A parabolic quantum dot with Dresselhaus coupling in a magnetic field

An electron in the continuum plane has H = ½π² + 1.125r² + 0.75(σ_xπ_x − σ_yπ_y) + σ_z, with π = p + 2(−y, x) for a field B = 4, Pauli matrices σ and ħ = m = e = 1. Enclose E, the second level with J = L_z − σ_z/2 = 3/2.

Bounds, including intermediate ones, are rounded outwards (lower ones down, upper ones up). Relative gaps and percentages come from the printed numbers.

The Fock–Darwin frequencies are Ω = √(2.25 + 4) = 2.5 and Ω ± B/2 = 4.5 and 0.5. With n₊ and n₋ circular quanta, L_z = n₊ − n₋ and the energy is 2.5 + 4.5n₊ + ½n₋ + σ_z. The coupling raises n₊ while turning ↓ to ↑, with the squared element (0.75·4.5)²(n₊ + 1)/2.5 = 4.55625(n₊ + 1), and raises n₋ while turning ↑ to ↓, with 0.05625(n₋ + 1). The sector is a chain with energies aᵢ and bonds bᵢ from i to i + 1:
i | n₊, n₋, spin | aᵢ | bᵢ²
0 | 1, 0, ↓ | 6 | 9.1125
1 | 2, 0, ↑ | 12.5 | 0.05625
2 | 2, 1, ↓ | 11 | 13.66875
3 | 3, 1, ↑ | 17.5 | 0.1125
4 | 3, 2, ↓ | 16 | 18.225
5 | 4, 2, ↑ | 22.5 | 0.16875
6 | 4, 3, ↓ | 21 | 729/32
7 | 5, 3, ↑ | 27.5 | 0.225

Cutting the chain gives upper bounds. For lower bounds, Cauchy–Schwarz trades each bond b of the tail for shifts −w and −b²/w of its two sites. If the tail then stays above ε, there are at most as many levels below ε as negative pivots dᵢ = aᵢ − ε − bᵢ²/dᵢ₊₁.

Keep 3 sites, with w alternating between 1.7 and 0.023 from b₂ on. Site 3 becomes 17.5 − 0.023 − 13.66875/1.7 ≥ 9.4, and site 4 becomes 16 − 1.7 − 0.1125/0.023 ≥ 9.4. Every two sites these rise by 2.3 and 2.6. At ε = 9.2:
  d₂ = 1.8 − 1.7 ≈ 0.100
  d₁ = 3.3 − 0.05625/0.100 ≈ 2.74
  d₀ = −3.2 − 9.1125/2.74 ≈ −6.5
With one negative pivot, E ≥ 9.2. The plain cut at ε = 11.1 has
  d₂ = −0.1
  d₁ = 1.4 + 0.05625/0.100 ≈ 1.96
  d₀ = −5.1 − 9.1125/1.96 ≈ −9.7
With two negative pivots, E ≤ 11.1.

Keep 6 sites, with w alternating between 0.017 and 1.3 from b₅ on. Site 6 becomes 21 − 1.3 − 0.16875/0.017 ≥ 9.7735294, and site 7 becomes 27.5 − 0.017 − (729/32)/1.3 ≥ 9.9589615. Every two sites these rise by 1.7 and 1.5. At ε = 9.3159956:
  d₅ = 13.1840044 − 0.017 ≈ 13.1670044
  d₄ = 6.6840044 − 18.225/13.1670044 ≈ 5.2998627
  d₃ = 8.1840044 − 0.1125/5.2998627 ≈ 8.162777435
  d₂ = 1.6840044 − 13.66875/8.162777435 ≈ 0.0094824485
  d₁ = 3.1840044 − 0.05625/0.0094824485 ≈ −2.748008
  d₀ = −3.3159956 + 9.1125/2.748008 ≈ 0.000043
With one negative pivot, E ≥ 9.3159956. The plain cut at ε = 9.3159969 has
  d₅ = 13.1840031
  d₄ = 6.6840031 − 18.225/13.184 ≈ 5.301646
  d₃ = 8.1840031 − 0.1125/5.301646 ≈ 8.162783275
  d₂ = 1.6840031 − 13.66875/8.162783275 ≈ 0.009482347
  d₁ = 3.1840031 − 0.05625/0.009482347 ≈ −2.748073
  d₀ = −3.3159969 + 9.1125/2.748073 ≈ −0.000037
With two negative pivots, E ≤ 9.3159969.

In exact arithmetic, with gaps relative to the oscillator energy 2.5:
sites | first w | lower | upper | relative gap | seconds
2 | 0.57 | 9.1 | 13.7 | 1.8 | 0.03
3 | 1.7 | 9.2 | 11.1 | 0.76 | 0.04
4 | 0.022 | 9.3158 | 9.3196 | 0.0015 | 0.03
5 | 1.4 | 9.31598 | 9.31675 | 3.1e-4 | 0.03
6 | 0.017 | 9.3159956 | 9.3159969 | 5.2e-7 | 0.03
8 | 0.015 | 9.31599570581 | 9.31599570594 | 5.2e-11 | 0.03

The eigenstate's weights on sites 0 to 5 are about 0.0011, 0.0013, 0.8271, 0.1697, 6.8e-4 and 7.1e-5 (uncertified). They give ⟨σ_z⟩ ≈ −0.658. Second-order perturbation theory from site 2 gives 11 − 0.05625/1.5 − 13.66875/6.5 ≈ 8.860, which is below the best lower bound by 18% of 2.5.

The lowest level at six values of J:
J | without the coupling | lower | upper
3/2 | 6 | 4.81287 | 4.81288
1/2 | 1.5 | 0.86077 | 0.86078
−1/2 | 2 | 1.33597 | 1.33598
−3/2 | 2.5 | 1.81171 | 1.81172
−5/2 | 3 | 2.28796 | 2.28797
−7/2 | 3.5 | 2.76467 | 2.76468
Of these, J = 1/2 is the lowest.